Casimir bounds for Fe₄ as a triangle with a dangling site

All 4 sites are Fe³⁺ (s = 5/2). H = Σ J Sᵢ·Sⱼ over 4 bonds (model values, cm⁻¹):
J = 30 on 3–4
J = 10 on 1–2, 1–3, 2–3
Bound E₀, the lowest of its 1296 energies, by splitting H into solvable pieces.

Bounds are rounded outwards (lower ones down, upper ones up). Gaps, the slack and its shares come from the printed numbers.

If H is a sum of pieces, E₀ is at least the sum of their lowest eigenvalues. S(A) sums the spins on the sites A, so S(A)² = Σ s(s+1) + 2Σ Sᵢ·Sⱼ. Two such spins of sizes a and b, coupled to c (written a ⊗ b → c), have S(A)·S(B) = [c(c+1) − a(a+1) − b(b+1)]/2. Images are under (1 2).

Minimizing each bond, E₀ ≥ −3×10×(5/2)×(5/2 + 1) − 30×(5/2)×(5/2 + 1) = −525. That would need S₃·S(1,2,4) = −3×8.75 = −26.25, below its minimum −21.25.

A star is a site with some of its neighbours. A linear program shares the couplings among stars:
  10 S₃·S(1,4) ≥ −10×(5/2)×(5 + 1) = −150; likewise S₃·S(2,4)
  10 S₁·S₂ ≥ −10×(5/2)×(5/2 + 1) = −87.5
  10 S₃·S₄ ≥ −10×(5/2)×(5/2 + 1) = −87.5
Pairs in several pieces get their full J: 3×10 = 30 on 3–4 (and pairs equivalent by symmetry). So E₀ ≥ −2×150 − 87.5 − 87.5 = −475. No weights do better: ⟨Sᵢ·Sⱼ⟩ = −8.75 on 1–2, 3–4; −6.25 on 1–3, 2–3 obeys all such inequalities at this energy. But it makes S(1,2,3)² = 26.25 + 2×(−8.75 − 2×6.25) = −16.25, below its minimum 0.75.

Adding triangles:
  5 S(1,2,3)² ≥ 5×(1/2)×(3/2) = 3.75
  30 S₃·S₄ ≥ −30×(5/2)×(5/2 + 1) = −262.5
Subtract the squares' s(s+1) terms, 15×8.75 = 131.25. So E₀ ≥ 3.75 − 262.5 − 131.25 = −390.

S(A)², S(B)² and S(A)·S(B) commute, so mixed pieces are solvable too, bonded or not:
  10 S₃·S(1,2,4) + 2.5 S(1,2,4)² is least at 5/2 ⊗ 9/2 → 2: 10×(−13.75) + 2.5×24.75 = −75.625
  −5 S₄·S(1,2) + 2.5 S(1,2)² is least at 5/2 ⊗ 2 → 9/2: −5×5 + 2.5×6 = −10
  20 S₃·S₄ ≥ −20×(5/2)×(5/2 + 1) = −175
Pairs in several pieces get their full J: 2×5 = 10 on 1–2; 5 − 5 = 0 on 1–4; 20 + 10 = 30 on 3–4. Subtract the squares' s(s+1) terms, 12.5×8.75 = 109.375. So E₀ ≥ −75.625 − 10 − 175 − 109.375 = −370.

Any state's mean energy bounds E₀ from above. A collinear state with 3 down frustrates 1–2 and gives −187.5 − 2×62.5 + 62.5 = −250. In a coupled state Sᵢ acts as gᵢS(A) (projection theorem), with g = 1 at first. Joining A to B adds the energy K times the product S(A)·S(B), where K = Σ J gᵢgⱼ over the bonds between them:
  S₁ with S₂, 5/2 ⊗ 5/2 → 1: product (2 − 8.75 − 8.75)/2 = −7.75, K = 10, energy −77.5; g scales by 1/2 and 1/2.
  S(1,2) with S₄, 1 ⊗ 5/2 → 7/2: product (15.75 − 2 − 8.75)/2 = 2.5, K = 0, energy 0; g scales by (2 + 2.5)/15.75 = 2/7 and 5/7.
  S(1,2,4) with S₃, 7/2 ⊗ 5/2 → 1: product (2 − 15.75 − 8.75)/2 = −11.25, K = 2×10×(1/7) + 30×(5/7) = 170/7, energy −3825/14.
So E₀ ≤ −77.5 − 3825/14 = −2455/7, with S = 1.

method | certified E₀ | relative gap to −355.52
4 bonds | ≥ −525.00 | 48%
+ 6 stars | ≥ −475.00 | 34%
+ 1 triangle | ≥ −390.00 | 9.7%
3 pieces as above | ≥ −370.00 | 4.1%
SDP, ⟨O†O⟩ ≥ 0 for O linear in the spins (4 moments, <0.1 s) | ≥ −393.76 | 11%
SDP, O quadratic (17 moments, <0.1 s) | ≥ −357.02 | 0.42%
collinear | ≤ −250.00 | 30%
coupled | ≤ −350.71 | 1.4%
diagonalization (blocks ≤ 24, <0.1 s) | −355.53 to −355.52 | 0

Uncertified ⟨Sᵢ·Sⱼ⟩, averaged over images, in the ground state (coupled state in brackets): −7.75 (−7.75) on 1–2, −1.25 (−1.61) on 1–3, −8.43 (−8.04) on 3–4. The last split's slack, −355.52 + 370 = 14.48, divides among its pieces by how far their means in that state (from unrounded correlations) exceed their minima:
piece | mean | minimum | share with images
20 S₃·S₄ | −168.64 | −175 | 44%
−5 S₄·S(1,2) + 2.5 S(1,2)² | −5.94 | −10 | 28%
10 S₃·S(1,2,4) + 2.5 S(1,2,4)² | −71.57 | −75.625 | 28%

Diagonalization finds S = 1 for the ground state. It puts other total spins, led by 2, above −355.22, so at least 0.3 cm⁻¹ higher.